Vibrational levels v = 0 to 4 of ⁶⁹Ga¹³⁰Te

The ²Σ⁺ state of ⁶⁹Ga¹³⁰Te, not rotating and with electron spin ignored, is modelled in cm⁻¹ on the whole line by

H = −0.8423 d²/dx² + V, V = 17540y² − 700y³ + 100y⁴ + 1400y⁵ + 2100y⁶, y = 1 − e⁻ˣ < 1.

Here x = 1.5(r − 2.435) for a bond length r in Å, and the reduced mass 45.032 u gives the kinetic coefficient K = 0.8423. V was fitted to B3LYP/def2-TZVPP energies from 2.24 to 2.73 Å (rms error 0.2 cm⁻¹ about its unrounded minimum) and made to keep a single well outside that range; the rounded numbers define H.

Enclose the eigenvalues E₀ < … < E₄. Could a single Morse curve have these 5 levels? All claims are about this model, not about experiment.

Bounds, including derived ones and any figure marked "at least", are rounded outwards (lower ones down, upper ones up). Unless stated otherwise, widths and differences come from the printed numbers.

A lower bound on E₄ from a trial function needs one on E₅ first. The Morse curve M = 17470(y − 0.0007)² − 2 lies under V, since V − M ≈ 1.991 + 24.46y + 70y² − 700y³ + 100y⁴ + 1400y⁵ + 2100y⁶ is never negative for y ≤ 1 (Sturm's theorem). Its levels, 242.4408(v + ½) − 0.8423(v + ½)² − 2, are lower bounds by the min–max principle: E₀ ≥ 119.0, E₁ ≥ 359.7, E₂ ≥ 598.8, E₃ ≥ 836.2, E₄ ≥ 1071.9 and E₅ ≥ 1305.9.

As trial functions take φ_v = exp(−(143.7 − v)x − 144.3e⁻ˣ) L_v^(287.4 − 2v)(288.6e⁻ˣ), with L a Laguerre polynomial. They are the eigenfunctions of a Morse curve close to 17539(y − 0.000693)², and their mean energies ε and variances σ² are rational. Kato's inequalities, ε − σ²/(β − ε) ≤ E_v ≤ ε + σ²/(ε − α) for E_(v−1) ≤ α < ε < β ≤ E_(v+1), pass each level's best bound so far to its neighbour. Going down, the first step is 1076.25209 − 4.0217/(1305.9 − 1076.25209) for E₄. Going up from E₀ ≤ 121.3374, the first step is 362.66413 + 2.192/241.32673 for E₁.

v | ε | σ² | lower | upper
0 | 121.33730 | 1.140 | 121.3325 | 121.3374
1 | 362.66413 | 2.192 | 362.6549 | 362.6733
2 | 602.24736 | 1.875 | 602.2394 | 602.2552
3 | 840.10435 | 2.031 | 840.0957 | 840.1129
4 | 1076.25209 | 4.0217 | 1076.2345 | 1076.2692

Lehmann's method uses all functions at once: if (H − λ)(H − 1305.9) is negative on a j-dimensional space, at least j levels lie between λ and 1305.9, and as at most 5 lie below that, E_(5−j) > λ. Take exp(−(139.7 + k)x − 144.3e⁻ˣ) for k = 0, …, N − 1, which span φ₀ to φ₄ at N = 5. With Ritz values from above, the widths, in parts per million of the fundamental (241.3 cm⁻¹), are as follows. The first row is the table above, and the others are taken before rounding. Only the first row's time includes optimizing the exponents.

functions | E₀ | E₁ | E₂ | E₃ | E₄ | time
one each | 20 | 76 | 65 | 71 | 140 | 500 ms
N = 5 | 0.0025 | 0.33 | 5.3 | 15 | 66 | 6 ms
N = 9 | <0.001 | <0.001 | <0.001 | 0.0020 | 0.15 | 9 ms
N = 13 | <0.001 | <0.001 | <0.001 | <0.001 | <0.001 | 10 ms

Combining the same 5 functions divides the width by 8000 for E₀, and by 2.1 for E₄. For v = 1 and 2, ε is provably below E_v (by up to 0.0012), so the mean alone would have been a false upper bound. The best of these enclosures for ⁶⁹Ga¹³⁰Te, rounded outwards, are:

v | E_v | E_v − 2E_(v−1) + E_(v−2)
0 | [121.33289, 121.33290] | –
1 | [362.66465, 362.66466] | –
2 | [602.24854, 602.24855] | [−1.74789, −1.74785]
3 | [840.10286, 840.10287] | [−1.72959, −1.72955]
4 | [1076.24549, 1076.24550] | [−1.71171, −1.71167]

A Morse spectrum has equal second differences, so these levels are not one. Extrapolating it from the lowest three gives 6E₂ − 8E₁ + 3E₀ for v = 4. That lies in [1076.17263, 1076.17280], and is too low by at least 0.072 cm⁻¹.

Gaps and ratios use the printed bounds unless stated. Intermediate decimals and uncertified values are each rounded from full precision.